The order of the low levels of NH⁶⁺ at R = 0.8 bohr

Two electrons move in the continuum around fixed nuclei: N and H are a distance R apart, where R = 0.8. In atomic units Ĥ = h₁ + h₂ + 1/r₁₂, with h = −∇²/2 − 7/r_N − 1/r_H. Energies omit the nuclear repulsion, 7/0.8 = 8.75. The point group is C∞v, of whose rotations about the z axis only multiples of 45° are used to sort the states. Levels are numbered 1¹Σ⁺, 2¹Σ⁺, … in each sector. How much of their order can be proved?

Bounds are rounded outwards (lower ones down, upper ones up). Gaps come from the printed numbers.

The states of h below −1.7 are counted by the eigenvalues above 1 of its Birman–Schwinger kernel. Expanding that in 1300 Sturmians, with a bound on the rest, shows that eigenvalue number 31 is at most 0.89, so there are only 30: 10×σ + 6×π + 3×δ + φ. Gaussian orbitals |i⟩ approximate those, and 3×π + 5×σ + δ more allow for correlation. Bounds on their residuals prove h ≥ Σ eᵢ|i⟩⟨i| − 1.7(1 − P), where P projects on all 43. These are the main ones used below, with their radius about the centre of charge, their mean inverse distance from each kind of centre (which shows where they sit) and their e:

orbital | √⟨r²⟩ | ⟨1/r_N⟩ | ⟨1/r_H⟩ | e
1σ | 0.266 | 7.00 | 1.25 | −25.754
2σ | 0.745 | 1.78 | 2.06 | −8.005
1π | 0.758 | 1.79 | 1.08 | −7.181
3σ | 0.906 | 1.79 | 0.80 | −6.913
4σ | 1.4 | 0.99 | 1.25 | −3.826
2π | 1.4 | 0.88 | 0.91 | −3.573
5σ | 1.7 | 0.83 | 0.87 | −3.531
1δ | 1.5 | 0.84 | 0.72 | −3.414
3π | 1.8 | 0.82 | 0.61 | −3.308
6σ | 2.0 | 0.82 | 0.49 | −3.201

Without repulsion a configuration has its bare energy, the sum of its e. A state with an electron outside P is only known to lie above −25.754 − 1.7 = −27.454, a ceiling on every bound from these orbitals. Bazley's projection restores part of the repulsion: by Cauchy–Schwarz, 1/r₁₂ is at least the operator that is (Q r₁₂ Q)⁻¹ on a set Q of configurations and 0 elsewhere, so that replacement lowers every level. Here Q holds all 1849 products, and the true Ĥ in the same space gives upper bounds (24 s). Each gap is relative to the level's distance below the one-electron ion at −25.753.

level | leading configuration (uncertified) | its bare energy | lower | upper | gap
1¹Σ⁺ | (1σ)² over 99% | −25.754 − 25.754 = −51.508 | −47.584 | −47.277 | 1.4%
1³Σ⁺ | 1σ 2σ 98% | −25.754 − 8.005 = −33.759 | −32.323 | −32.304 | 0.29%
2¹Σ⁺ | 1σ 2σ 97% | −25.754 − 8.005 = −33.759 | −32.144 | −32.081 | 1.0%
1³Π | 1σ 1π 98% | −25.754 − 7.181 = −32.935 | −31.404 | −31.386 | 0.32%
2³Σ⁺ | 1σ 3σ 97% | −25.754 − 6.913 = −32.667 | −31.290 | −31.275 | 0.27%
1¹Π | 1σ 1π 97% | −25.754 − 7.181 = −32.935 | −31.254 | −31.208 | 0.84%
3¹Σ⁺ | 1σ 3σ 96% | −25.754 − 6.913 = −32.667 | −31.106 | −31.054 | 0.98%
3³Σ⁺ | 1σ 4σ 93% | −25.754 − 3.826 = −29.580 | −28.709 | −28.680 | 0.99%
4¹Σ⁺ | 1σ 4σ 94% | −25.754 − 3.826 = −29.580 | −28.676 | −28.635 | 1.4%
4³Σ⁺ | 1σ 5σ 93% | −25.754 − 3.531 = −29.285 | −28.563 | −28.543 | 0.72%
5¹Σ⁺ | 1σ 5σ 94% | −25.754 − 3.531 = −29.285 | −28.533 | −28.500 | 1.2%
2³Π | 1σ 2π 96% | −25.754 − 3.573 = −29.327 | −28.523 | −28.497 | 0.95%
2¹Π | 1σ 2π 96% | −25.754 − 3.573 = −29.327 | −28.512 | −28.483 | 1.1%
1³Δ | 1σ 1δ 97% | −25.754 − 3.414 = −29.168 | −28.393 | −28.367 | 0.99%
1¹Δ | 1σ 1δ 97% | −25.754 − 3.414 = −29.168 | −28.391 | −28.365 | 1.0%
3³Π | 1σ 3π 95% | −25.754 − 3.308 = −29.062 | −28.331 | −28.313 | 0.70%
3¹Π | 1σ 3π 92% | −25.754 − 3.308 = −29.062 | −28.296 | −28.267 | 1.2%
5³Σ⁺ | 1σ 6σ 94% | −25.754 − 3.201 = −28.955 | −28.274 | −28.257 | 0.68%

The same calculation puts every other level at −28.227 or above, so exactly 5·1 + 4·2 + 5·3 + 4·6 = 52 states lie lower, counting each level's spin and spatial degeneracy. The proved order is 1¹Σ⁺ < 1³Σ⁺ < 2¹Σ⁺ < 1³Π < 2³Σ⁺ < 1¹Π < 3¹Σ⁺ < 3³Σ⁺ < 4¹Σ⁺ < 4³Σ⁺ < {5¹Σ⁺, 2³Π, 2¹Π} < {1³Δ, 1¹Δ} < 3³Π < {3¹Π, 5³Σ⁺}, with overlapping enclosures in braces. Repulsion puts 2³Σ⁺ below 1¹Π, although 1σ 3σ starts 0.268 above 1σ 1π.

Separate Temple–Lehmann bounds with correlated Gaussians narrow 1¹Σ⁺ to [−47.2877225, −47.2877109], 1³Σ⁺ to [−32.308758, −32.307799], 2¹Σ⁺ to [−32.08963, −32.08914], 1³Π to [−31.38980, −31.38857] and 3¹Σ⁺ to [−31.05898, −31.05846].

Where one configuration makes up at least half of both a triplet and a singlet of the same symmetry, the best of these enclosures test Hund's rule. The means are those of the pure configuration in each spin:

configuration | levels | ⟨r₁₂⟩ | ⟨1/r₁₂⟩ | singlet − triplet | lower level
1σ 2σ | 1³Σ⁺, 2¹Σ⁺ | 0.787, 0.756 | 1.51, 1.78 | [0.218169, 0.219618] | triplet
1σ 1π | 1³Π, 1¹Π | 0.749, 0.708 | 1.61, 1.87 | [0.13457, 0.18180] | triplet
1σ 3σ | 2³Σ⁺, 3¹Σ⁺ | 0.835, 0.812 | 1.43, 1.73 | [0.21602, 0.23154] | triplet
1σ 4σ | 3³Σ⁺, 4¹Σ⁺ | 1.31, 1.31 | 0.943, 0.996 | [0.004, 0.074] | triplet
1σ 5σ | 4³Σ⁺, 5¹Σ⁺ | 1.63, 1.62 | 0.765, 0.819 | [0.010, 0.063] | triplet
1σ 2π | 2³Π, 2¹Π | 1.38, 1.38 | 0.866, 0.886 | [−0.015, 0.040] | undecided
1σ 1δ | 1³Δ, 1¹Δ | 1.40, 1.40 | 0.839, 0.844 | [−0.024, 0.028] | undecided
1σ 3π | 3³Π, 3¹Π | 1.66, 1.65 | 0.779, 0.839 | [0.017, 0.064] | triplet